Moment hierarchy for the transverse-field Ising antiferromagnet on the face-centred cubic lattice, h = 3.5

Spins 1/2 with Pauli matrices X, Y, Z sit on the infinite face-centred cubic lattice. Its 3D cell has one site (A), and A(1,0,0) is A shifted by (1,0,0) cells. Each cell's six bonds are equivalent, with J = 1: A–A(1,0,0), A–A(0,1,0), A–A(0,0,1), A–A(1,−1,0), A–A(1,0,1), A–A(0,1,1).
H = Σ J ZᵢZⱼ − h Σ Xᵢ counts each bond once, with h = 3.5. Bound the ground-state energy per site, e.

Bounds and proved ranges are rounded outwards (lower ends down, upper ends up). Gaps and percentages come from the printed numbers.

Let z be the mean of ⟨ZZ⟩ over the bonds and x that of ⟨X⟩ over the sites. Then e = 6z − 3.5 x. Squares give a first bound. Products are symmetrized, so that anticommuting strings cancel, and a string outside H is bounded by ±1.
Call A site 0 and A(1,0,0), A(−1,0,0), A(0,1,0), A(0,−1,0), A(0,0,1), A(0,0,−1), A(1,−1,0), A(−1,1,0), A(1,0,1), A(−1,0,−1), A(0,1,1), A(0,−1,−1) sites 1 to 12, with T₁ = Z₀Z₁+Z₀Z₂+Z₀Z₃+Z₀Z₄+Z₀Z₅+Z₀Z₆+Z₀Z₇+Z₀Z₈+Z₀Z₉+Z₀Z₁₀+Z₀Z₁₁+Z₀Z₁₂ and T₂ = X₀. For V = −1.44 − 0.12 T₁ + T₂,
  0 ≤ V² = 2.0736 + 0.3456 T₁ − 2.88 T₂ + 0.0144 T₁² − 0.24 T₁T₂ + T₂².
On average T₁ = 12z, T₂ = x, T₁² ≤ 96 + 48z, T₁T₂ = 0 and T₂² = 1, so 4.8384 z − 2.88 x ≥ −4.456.
Multiplying by 1.215 gives e ≥ −5.41404 + R, with the remainder R = 0.12135 z − 0.0008 x (rounded away from zero). Since z ≥ −1 and x ≤ 1, R ≥ −0.12215. So e ≥ −5.5362.

Any state bounds e from above. These repeat a unit along the given cell vectors, perhaps with commuting or disjoint gates on top, so that interval arithmetic can evaluate them on the infinite lattice.
optimized unit | repeated by | e ≤
two unentangled spins | (1,0,0) (1,−1,1) (0,1,1) | −3.5312
two spins with 12 commuting gates exp(−iθSᶻSᶻ), one a bond, in local axes | (1,0,0) (1,−1,1) (0,1,1) | −3.7677
one 16-site cluster | (3,−1,0) (1,−2,1) (0,2,2) | −3.6623
one 16-site cluster joined by four 4-site gates | (3,−1,0) (1,−2,1) (0,2,2) | −3.7334

The matrix ⟨P†Q⟩ over any list of operators is positive semidefinite in every state. A ground state averaged over symmetries keeps its energy, so entries can be equated under translations and 48 point operations, and many vanish or coincide by spin symmetries and time reversal. Optimizing over the remaining entries, or moments, is a semidefinite program, whose dual certificate is verified in interval arithmetic. The list is centred on A, with 1 included, and reach is the sum of an operator's sites' distances from the centre, in bonds. For example, with A, A(1,0,0), A(−1,0,0), A(0,1,0) as sites 0 to 3, the matrix's real part includes
P \ Q | Z₀ | Z₁ | Z₂ | Z₃ | iY₀
Z₀ | 1 | z | z | z | x
Z₁ | z | 1 | ⟨Z₁Z₂⟩ | z | 0
Z₂ | z | ⟨Z₁Z₂⟩ | 1 | ⟨Z₂Z₃⟩ | 0
Z₃ | z | z | ⟨Z₂Z₃⟩ | 1 | 0
iY₀ | x | 0 | 0 | 0 | 1

rung | operators added (how many) | moments | e ≥ | relative gap to −3.7677 | uncertified z, x | seconds
1 | X, Y, Z to reach 1 (39); H's own bond strings to reach 1 (12) | 17 | −3.9620 | 5.2% | −0.15, 0.87 | <0.1
2 | X, Y, Z to reach 2 (165); H's own bond strings to reach 2 (36) | 79 | −3.8511 | 2.2% | −0.12, 0.89 | 0.2
3 | other Pauli strings on bonds to reach 2 (288) | 354 | −3.8348 | 1.8% | −0.11, 0.91 | 2
4 | X, Y, Z to reach 3 (441) | 567 | −3.8193 | 1.4% | −0.10, 0.92 | 9

Starting from rung 3's −3.8348, each group of operators is either dropped or extended by one shell, and the extensions' gains were used to choose rung 4:
operators | e ≥ if dropped | next reach (how many) | moments | e ≥ if extended
X, Y, Z | −3.9539 | 3 (441) | 567 | −3.8193
H's own bond strings | −3.8348 | 3 (120) | 460 | −3.8347
other Pauli strings on bonds | −3.8511 | not run | – | –
Dropping X, Y, Z costs most, 0.1191 or 177% of that rung's gap. Of the extensions that were run, that of X, Y, Z gains most, 0.0155 or 23% of that rung's gap.

Rung 4 raises the −5.5362 worked out above to −3.8193, with a separate certificate that isn't printed. So −3.8193 ≤ e ≤ −3.7677, which is 0.2365 to 0.2881 below the unentangled state's −3.5312. Diagonalizing 15 sites with periods (2,1,1) (2,−2,1) (1,−2,−2) gives an uncertified −3.7275, which the upper bound rules out for the infinite lattice. Minimizing and maximizing a mean under rung 3 and e ≤ −3.7677 bounds it too.
symmetry-averaged mean | rung 4, uncertified | best trial state | proved range
z | −0.102 | −0.072 | −0.167 to −0.059
x | 0.917 | 0.952 | 0.791 to 0.974
ZZ on A–A(1,1,1) (2 steps) | 0.081 | not run | −0.023 to 0.293
ZZ on A–A(1,1,0) (2 steps) | 0.022 | not run | −0.064 to 0.114
ZZ on A–A(2,1,1) (3 steps) | −0.034 | not run | −0.144 to 0.043
ZZ on A–A(1,1,−1) (3 steps) | −0.019 | not run | −0.318 to 0.260

At other values of h, rung 3 and a state with commuting gates, its repeating unit and angles chosen afresh for each row, give these bounds, beside the rung's uncertified means:
h | e ≥ | e ≤ | relative gap | z | x | ZZ on A–A(1,1,1)
0.5 | −2.0327 | −2.0313 | 0.069% | −0.33 | 0.13 | 0.49
1.5 | −2.3311 | −2.2899 | 1.8% | −0.27 | 0.48 | 0.42
2.5 | −2.9767 | −2.8538 | 4.3% | −0.17 | 0.79 | 0.22
4.5 | −4.7640 | −4.7273 | 0.78% | −0.08 | 0.95 | 0.06
5.5 | −5.7201 | −5.6975 | 0.40% | −0.07 | 0.96 | 0.04
7.5 | −7.6670 | −7.6565 | 0.14% | −0.05 | 0.98 | 0.02